Density-matrix conditions for an open chain of 6 sites in the Hubbard model

The six sites have one orbital each, and the five bonds are 1–2–3–4–5–6. The Hamiltonian is H = −t Σ hᵢⱼ + U Σ nᵢ↑nᵢ↓, where hᵢⱼ = Σσ (c†ᵢσ cⱼσ + h.c.) hops along a bond. Here t = 1 and U = 6, so energies are in units of t.

We bound E₀, the lowest energy of this finite lattice model with five electrons and any spin, by minimizing ⟨H⟩ under conditions that every two-electron density matrix obeys. The dual solutions are verified in interval arithmetic.

Bounds are rounded outwards (lower ones down, upper ones up). Gaps, gains and their percentages come from the printed numbers, and those marked ≤ are rounded up.

The one-electron levels are ±1.802, ±1.247 and ±0.445, so five free electrons leave an open shell, with one in the orbital at −0.445. The best determinant found gives E₀ ≤ −2.489 and a Lanczos vector of spin 1/2 over 300 determinants gives E₀ ≤ −3.426, a correlation energy of 0.937.

Averaged over spin rotations and the symmetry (1↔6, 2↔5, 3↔4), the one- and two-electron density matrices have 201 distinct entries, which fix ⟨H⟩ and are tied by ⟨Σnᵢ⟩ = 5 and ⟨c†c(Σnᵢ − 5)⟩ = 0. Condition D asks for ⟨A†A⟩ ≥ 0 for every combination A of products cc, which gives blocks of 21 singlet and 15 triplet pairs. Alone, it lets all 10 electron pairs take the ground state of two electrons with the one-body terms divided by 4. That energy is at least −0.7715 for a singlet and −0.7623 for a triplet, so E₀ ≥ 10×(−0.7715) = −7.7150. This puts 3.76 electrons in one orbital.

Q does the same for c†c†, and G for c†c less a constant, with 36 charge and 36 spin operators. T1 and T2 ask for ⟨A†A + AA†⟩ ≥ 0 with A made of ccc or of c†cc, in which three-electron terms cancel; T2 has 216 spin-½ and 90 spin-3/2 operators. Symmetry splits the blocks further.

conditions | largest block | seconds | E₀ ≥ | gap/correlation energy
DQ | 12 | 0.04 | −4.791 | 146%
DG | 18 | 0.1 | −3.998 | 61%
DQG | 18 | 0.1 | −3.878 | 48%
DQG + T1 | 35 | 0.2 | −3.635 | 22%
DQG + T2 terms within a bond | 18 | 0.1 | −3.806 | 41%
DQG + T2 terms on any two sites | 48 | 0.2 | −3.633 | 22%
DQG + T1 + T2 | 108 | 1.3 | −3.484 | 6.2%
DQG at Sᶻ = ½, without the spin average | 36 | 0.6 | −3.745 | 34%

The optima found violate the missing conditions by these lowest eigenvalues, for A with a unit vector of coefficients over distinct products of spin orbitals.

optimum | Q (singlet, triplet) | G (charge, spin) | T1 (spin ½, 3/2) | T2 (spin ½, 3/2)
D | −1.4, −1.4 | −2.8, −5.6 | −1.5, −1.5 | −5.6, −5.6
DQ | imposed | −0.24, −0.39 | −0.14, −0.096 | −0.41, −0.43
DG | −0.076, ≥ 0 | imposed | −0.11, −0.029 | −0.16, −0.052
DQG | imposed | imposed | −0.062, −0.024 | −0.079, −0.047
DQG + T1 | imposed | imposed | imposed | −0.033, −0.031

A most violated T2 operator at the DQG optimum has 5%, 62% and 33% of its weight on one, two and three sites. Of the 0.394 that T1 and T2 gain together, T1 alone brings 62% and T2 within bonds 18%. Taking one block out of DQG lowers its unrounded bound by 0.918 for D's singlets, 0.234 for G's spin block, 0.120 for Q's singlets, 0.045 for G's charge block and 0.024 for D's triplets, and by under 0.001 for Q's triplets. Some of the uncertified optimal moments compare with the symmetry-averaged trial state's as follows.

moment | DQ | DQG | all five | trial state
⟨n₁⟩ | 0.836 | 0.870 | 0.885 | 0.892
⟨n₂⟩ | 0.836 | 0.832 | 0.841 | 0.842
⟨n₃⟩ | 0.827 | 0.798 | 0.773 | 0.766
⟨n₁↑n₁↓⟩ | 0.010 | 0.015 | 0.023 | 0.024
⟨n₂↑n₂↓⟩ | 0.020 | 0.032 | 0.046 | 0.046
⟨n₃↑n₃↓⟩ | 0.011 | 0.023 | 0.036 | 0.037
⟨h₁₂⟩ | 1.196 | 0.993 | 0.980 | 0.982
⟨h₂₃⟩ | 0.962 | 0.923 | 0.920 | 0.899
⟨h₃₄⟩ | 0.961 | 0.891 | 0.953 | 0.954
⟨S₁·S₂⟩ | −0.659 | −0.382 | −0.380 | −0.395
⟨S₂·S₃⟩ | −0.422 | −0.257 | −0.221 | −0.212
⟨S₃·S₄⟩ | −0.413 | −0.212 | −0.207 | −0.199
natural occupation 2 | 1.823 | 1.626 | 1.630 | 1.625
natural occupation 3 | 0.831 | 0.875 | 0.911 | 0.953
natural occupation 4 | 0.177 | 0.324 | 0.321 | 0.322

As the electron number N varies, the first three rungs give these lower bounds.

N | best determinant | trial spin | E₀ ≤ | DQ | DG | DQG | last gap/correlation energy
2 | −3.04891 | 0 | −3.18195 | −3.18196 | −3.18196 | −3.18196 | ≤0.01%
3 | −3.530 | 1/2 | −3.917 | −4.198 | −3.998 | −3.981 | 17%
4 | −3.231 | 0 | −4.078 | −4.864 | −4.287 | −4.257 | 21%
5 | −2.489 | 1/2 | −3.426 | −4.791 | −3.998 | −3.878 | 48%
6 | −1.629 | 0 | −2.266 | −3.630 | −2.482 | −2.459 | 30%
7 | 3.511 | 1/2 | 2.574 | 1.209 | 1.090 | 2.122 | 48%